Moment hierarchy for the spin-1/2 Heisenberg model on a four-coordinated hexagonal net, J = (1, −1, 1)

Spins 1/2 sit on an infinite four-coordinated hexagonal net. Its 3D cell has six sites (A1 to A6), and A2(−1,0,0) is A2 shifted by (−1,0,0) cells. Each cell's twelve bonds form three symmetry classes:
class 1, J₁ = 1: A1–A2, A3–A5, A4–A6 (making dimers)
class 2, J₂ = −1: A1–A2(−1,0,0), A3–A5(0,1,0), A4–A6(1,1,0) (making dimers)
class 3, J₃ = 1: A1–A3, A1–A6(0,0,−1), A2–A4(0,0,−1), A2–A5, A3–A4, A5–A6 (making chains)
H = Σ J Sᵢ·Sⱼ counts each bond once, with ħ = 1. Bound the ground-state energy per site, e.

Bounds and proved ranges are rounded outwards (lower ends down, upper ends up), and a tiny safety margin can shift even round values. Gaps and percentages come from the printed numbers.

Let c₁, c₂, c₃ be the means of ⟨S·S⟩ over each class. Then e = 0.5 c₁ − 0.5 c₂ + c₃. Adding angular momenta shows −c₂ ≥ −1/4 on a bond and c₁ + 2c₃ ≥ −5/4 on a three-arm star (A1, A2, A3, A6(0,0,−1)). Multiplying by 0.5 and 0.5 and summing gives e ≥ −0.7500.

Any state bounds e from above. These repeat a unit along the given cell vectors, perhaps with commuting or disjoint gates on top, so that interval arithmetic can evaluate them on the infinite lattice.
optimized unit | repeated by | e ≤
18 unentangled spins | (2,1,0) (1,2,0) (0,0,1) | −0.4506
18 spins with 36 commuting gates exp(−iθSᶻSᶻ), one a bond, in local axes | (2,1,0) (1,2,0) (0,0,1) | −0.5705
two 12-site clusters | (1,2,1) (1,2,−1) (1,0,0) | −0.5690
two 12-site clusters joined by two 4-site gates | (1,2,1) (1,2,−1) (1,0,0) | −0.5829

The matrix ⟨P†Q⟩ over any list of operators is positive semidefinite in every state. A ground state averaged over symmetries keeps its energy, so entries can be equated under translations and 12 point operations, and many vanish or coincide by spin symmetries and time reversal. Optimizing over the remaining entries, or moments, is a semidefinite program, whose dual certificate is verified in interval arithmetic. The list is centred on A1, with 1 included, and reach is the sum of an operator's sites' distances from the centre, in bonds. For example, with A1, A2, A2(−1,0,0) as sites 0 to 2, the matrix's real part, summed over components, includes
P \ Q | S₀ | S₁ | S₂ | iS₀×S₁ | iS₀×S₂
S₀ | 3/4 | c₁ | c₂ | −c₁ | −c₂
S₁ | c₁ | 3/4 | ⟨S₁·S₂⟩ | c₁ | 0
S₂ | c₂ | ⟨S₁·S₂⟩ | 3/4 | 0 | c₂
iS₀×S₁ | −c₁ | c₁ | 0 | 3/8 − (1/2)c₁ | (1/2)⟨S₁·S₂⟩
iS₀×S₂ | −c₂ | 0 | c₂ | (1/2)⟨S₁·S₂⟩ | 3/8 − (1/2)c₂

rung | operators added (how many) | moments | e ≥ | relative gap to −0.5829 | uncertified c₁, c₂, c₃ | seconds
1 | Sᵢ to reach 1 (5) | 7 | −1.5001 | 157% | −0.75, 0.75, −0.75 | <0.1
2 | Sᵢ to reach 3 (39) | 93 | −1.3521 | 132% | −0.73, 0.52, −0.73 | <0.1
3 | Sᵢ·Sⱼ on bonds to reach 3 (16) | 130 | −0.8826 | 51% | −0.52, 0.20, −0.52 | <0.1
4 | Sᵢ×Sⱼ on bonds to reach 5 (44) | 469 | −0.6524 | 12% | −0.39, 0.15, −0.38 | 0.1
5 | rank-2 SᵢSⱼ on bonds to reach 3 (16) | 469 | −0.6524 | 12% | −0.39, 0.15, −0.38 | 0.1
6 | products of spins two steps apart to reach 2 (48) | 946 | −0.6447 | 11% | −0.40, 0.14, −0.38 | 0.5
7 | three-spin products to reach 3 (72) | 1313 | −0.6401 | 9.8% | −0.40, 0.14, −0.37 | 1
8 | Sᵢ to reach 4 (85); Sᵢ·Sⱼ on bonds to reach 7 (112); Sᵢ×Sⱼ on bonds to reach 7 (112); rank-2 SᵢSⱼ on bonds to reach 7 (112); three-spin products to reach 4 (80) | 4183 | −0.6341 | 8.8% | −0.40, 0.14, −0.37 | 35
Rank 2 is the symmetric traceless part of the tensor product, and pairs two steps apart get all three products. Three-spin products live on connected triples, as Sᵢ(Sⱼ·Sₖ) and Sᵢ·(Sⱼ×Sₖ). The levels of a two-arm star require 2c₃ ≥ −1, but rungs 1, 2 and 3 have −1.50, −1.46 and −1.04. Rung 4 has −0.76.

Starting from rung 7's −0.6401, each group of operators is either dropped or extended by one shell, and the extensions' gains were used to choose rung 8:
operators | e ≥ if dropped | next reach (how many) | moments | e ≥ if extended
Sᵢ | −0.6611 | 4 (85) | 2027 | −0.6373
Sᵢ·Sⱼ on bonds | −0.6401 | 5 (44) | 1579 | −0.6400
Sᵢ×Sⱼ on bonds | −0.6582 | 7 (112) | 2477 | −0.6354
rank-2 SᵢSⱼ on bonds | −0.6401 | 5 (44) | 1579 | −0.6401
products of spins two steps apart | −0.6424 | 4 (168) | 2929 | −0.6377
three-spin products | −0.6447 | 4 (80) | 1441 | −0.6395
Dropping Sᵢ costs most, 0.021 or 37% of that rung's gap. Of the extensions that were run, that of Sᵢ×Sⱼ on bonds gains most, 0.0047 or 8.2% of that rung's gap. Adding Sᵢ·Sⱼ on bonds gained 0.4695 at first, but none of that is lost by dropping them now.

Rung 8 raises the −0.7500 worked out above to −0.6341, with a separate certificate that isn't printed. So −0.6341 ≤ e ≤ −0.5829, which is 0.1323 to 0.1835 below the unentangled state's −0.4506. Diagonalizing 18 sites with periods (2,1,0) (1,2,0) (0,0,1) gives an uncertified −0.6566, which the lower bound rules out for the infinite lattice. Minimizing and maximizing a mean under rung 7 and e ≤ −0.5829 bounds it too.
symmetry-averaged mean | rung 8, uncertified | best trial state | proved range
c₁ | −0.398 | −0.421 | −0.616 to −0.143
c₂ | 0.136 | 0.054 | −0.013 to 0.228
c₃ | −0.367 | −0.345 | −0.449 to −0.211
S·S on A1–A5 (2 steps) | 0.218 | not run | ≥ 0.076
S·S on A1–A5(−1,0,0) (2 steps) | −0.102 | not run | −0.203 to 0.063
S·S on A1–A6 (3 steps) | −0.177 | not run | −0.356 to 0.095
S·S on A1–A2(0,1,0) (3 steps) | 0.056 | not run | not run
S·S on A1–A1(0,1,0) (4 steps) | −0.064 | not run | not run

At other values of the spin S, rung 7 and a state with commuting gates, its repeating unit and angles chosen afresh for each row, give these bounds, beside the rung's uncertified means, all divided by S²:
S | e/S² ≥ | e/S² ≤ | relative gap | c₁ | c₂ | c₃ | S·S on A1–A5
1 | −2.1575 | −2.0236 | 6.6% | −1.25 | 0.63 | −1.22 | 0.94
3/2 | −2.0309 | −1.9461 | 4.4% | −1.15 | 0.65 | −1.13 | 0.96
2 | −1.9703 | −1.9088 | 3.2% | −1.10 | 0.66 | −1.09 | 0.97
5/2 | −1.9348 | −1.8869 | 2.5% | −1.08 | 0.67 | −1.06 | 0.98
3 | −1.9117 | −1.8725 | 2.1% | −1.06 | 0.67 | −1.05 | 0.98